Bounds on ground-state correlations in the spinless t–V model on a branched chain with four sites per cell at n = 1/2

Spinless fermions move on an infinite one-dimensional lattice with sites A, B, C and D in each cell. Each cell's bonds, with the far end's cell offset in brackets, are of three types:
  α: A–B, A–D
  β: A–C
  γ: C–C(1)
Coordination numbers are 3 for A and C, and 1 for B and D.

  H = Σ_bonds [−t T_ij + V q_i q_j],

with T_ij = c†_i c_j + h.c. and q_i = n_i − ½. Here t = 1 and V = 4. There are n = 1/2 fermions per site, or 2 per cell, and e is the ground-state energy per site. What can be proved about ⟨q(A0) q(B0)⟩ and ⟨T(A0,B0)⟩ and about other local means, in any ground state averaged over the translations and point symmetries of H? Sites are named by position, so B1 is site B of cell 1.

Bounds and proved ranges are rounded outwards (lower ends down, upper ends up), and a tiny safety margin can shift even round values. Percentages and ratios come from the printed numbers.

Averaging also over the particle–hole symmetry changes none of the means bounded here. The state's expectation values (moments) have the given density, and obey four more kinds of constraint. Minimizing and maximizing a mean over all symmetric moments that do so is a semidefinite program, whose dual certifies the range.

Positivity: ⟨O†O⟩ ≥ 0 for every O on one bond, and for all linear combinations of the following. Operators are taken from windows: those of radius 0 to 8, counted in bonds, around the sites C0 C1 hold 2, 6, 14, 22, …, 54 and 62 sites. The largest supplies c_i. That of radius 5 supplies n_i; c†_i c_j; c_i c_j; q_i c_j. Here a pair i, j is a bond. Adjoints are included. Positivity is also imposed for all O on the sites A0 B0 C0 D0 A1 C1. These involve 613 moments and give e ≥ −1.17999.

Energy: a ground state lies below every trial state. Uncorrelated sites, filled at random, have energy 0. A Hartree–Fock state in a doubled cell (densities that differ by up to 0.91 on equivalent sites) gives e ≤ −1.17096. A matrix-product state of bond dimension 16 gives e ≤ −1.17252. So the moments' energy is held below −1.17252.

Stationarity: ⟨[H, O]⟩ = 0 for every number-conserving O. A search among O of low degree gave 22 independent equations with no new moments, raising the bound to −1.17757. Examples follow.
O = q_k c†_i c_j − h.c., with i = A0, j = C0, k = B0, gives after merging equivalent terms
  2⟨q(A0) q(B0)⟩ + ⟨T(A0,C0)⟩ − 2⟨q(B0) q(C0)⟩ − ⟨q(A0) T(B0,C0)⟩ − ⟨q(B0) T(C0,D0)⟩ + 2⟨q(B0) T(A0,C1)⟩ + 4⟨q(B0) q(D0) T(A0,C0)⟩ − 8⟨q(B0) q(C1) T(A0,C0)⟩ = 0.
From the best trial state's unrounded means these terms are about −0.44062, 0.20493, −0.41016, 0.02417, 0.02157, 0.02540, 0.20136 and 0.37336, with sum 0.00001. Without stationarity, the moments found at the lowest and highest ⟨q(A0) q(B0)⟩ make it −0.19 and 0.26.
O = q_k c†_i c_j − h.c., with i = A0, j = B0, k = D0, gives after merging equivalent terms
  ⟨T(A0,B0)⟩ + 2⟨q(A0) q(B0)⟩ − 2⟨q(B0) q(D0)⟩ − ⟨q(A0) T(B0,D0)⟩ − ⟨q(B0) T(C0,D0)⟩ + 4⟨q(B0) q(C0) T(A0,D0)⟩ = 0.
From the best trial state's unrounded means these terms are about 0.41, −0.44, −0.41, 0.05, 0.02 and 0.37, which cancel to two decimals. Without stationarity, the moments found at the lowest and highest ⟨q(A0) q(B0)⟩ make it −0.22 and 0.22.

Stability: the state is a ground state of H − μN for some chemical potential μ, so ⟨O†[H − μN, O]⟩ ≥ 0. This is imposed for linear combinations of one-site operators from the window of radius 5. Particle–hole symmetry allows μ = 0, so they may add or remove particles. For Hermitian O it is the sum rule ⟨[O, [H, O]]⟩ ≥ 0:
  O = q(A0) gives 2⟨T(A0,B0)⟩ + ⟨T(A0,C0)⟩ ≥ 0.

The table has the proved ranges as constraints are added, and then as some are weakened again.
constraints | ⟨q(A0) q(B0)⟩ | ⟨T(A0,B0)⟩ | seconds
single bonds and energy | −0.2500 to 0.0259 | −0.6550 to 1.0000 | <0.1
positivity and energy | −0.2298 to −0.2006 | 0.3250 to 0.5021 | 4
+ stationarity | −0.2215 to −0.2149 | 0.3984 to 0.4361 | 3
+ stability | −0.2215 to −0.2149 | 0.3984 to 0.4361 | 4
no energy ceiling | −0.2219 to −0.0405 | −0.0001 to 0.6948 | 3
no energy ceiling and no stability | −0.2219 to 0.2500 | −0.6917 to 0.6949 | 3
For ⟨q(A0) q(B0)⟩, stationarity narrows the range by 77%. With no ceiling it is 27 times as wide, and there stability cuts 62% of the range. For ⟨T(A0,B0)⟩, stationarity narrows the range by 79%. With no ceiling it is 18 times as wide, and there stability cuts 50% of the range.

With all constraints, the proved ranges are these, beside uncertified values.
mean | bonds apart | proved range | best trial state | mean field
⟨T(A0,B0)⟩ | 1 | 0.3984 to 0.4361 | 0.4093 | 0.4049
⟨T(C0,C1)⟩ | 1 | 0.194 to 0.390 | 0.257 | 0.245
⟨T(A0,C0)⟩ | 1 | 0.182 to 0.214 | 0.205 | 0.204
⟨q(A0) q(B0)⟩ | 1 | −0.2215 to −0.2149 | −0.2203 | −0.2212
⟨q(A0) q(C0)⟩ | 1 | −0.198 to −0.168 | −0.191 | −0.191
⟨q(C0) q(C1)⟩ | 1 | −0.233 to −0.206 | −0.221 | −0.223
⟨q(C0) q(C2)⟩ | 2 | 0.164 to 0.223 | 0.204 | 0.207
⟨q(B0) q(D0)⟩ | 2 | 0.190 to 0.206 | 0.203 | 0.204
⟨q(A0) q(C1)⟩ | 2 | 0.155 to 0.188 | 0.179 | 0.181
⟨q(B0) q(C0)⟩ | 2 | 0.177 to 0.213 | 0.205 | 0.207

The ranges prove, for instance, ⟨T(A0,B0)⟩ > ⟨T(C0,C1)⟩, ⟨T(A0,B0)⟩ > ⟨T(A0,C0)⟩, ⟨q(A0) q(C0)⟩ > ⟨q(A0) q(B0)⟩ and ⟨q(A0) q(C0)⟩ > ⟨q(C0) q(C1)⟩. They exclude none of the mean-field values. The energy itself is known to 0.43% of the 1.17252 gained over the uncorrelated sites: −1.17757 ≤ e ≤ −1.17252.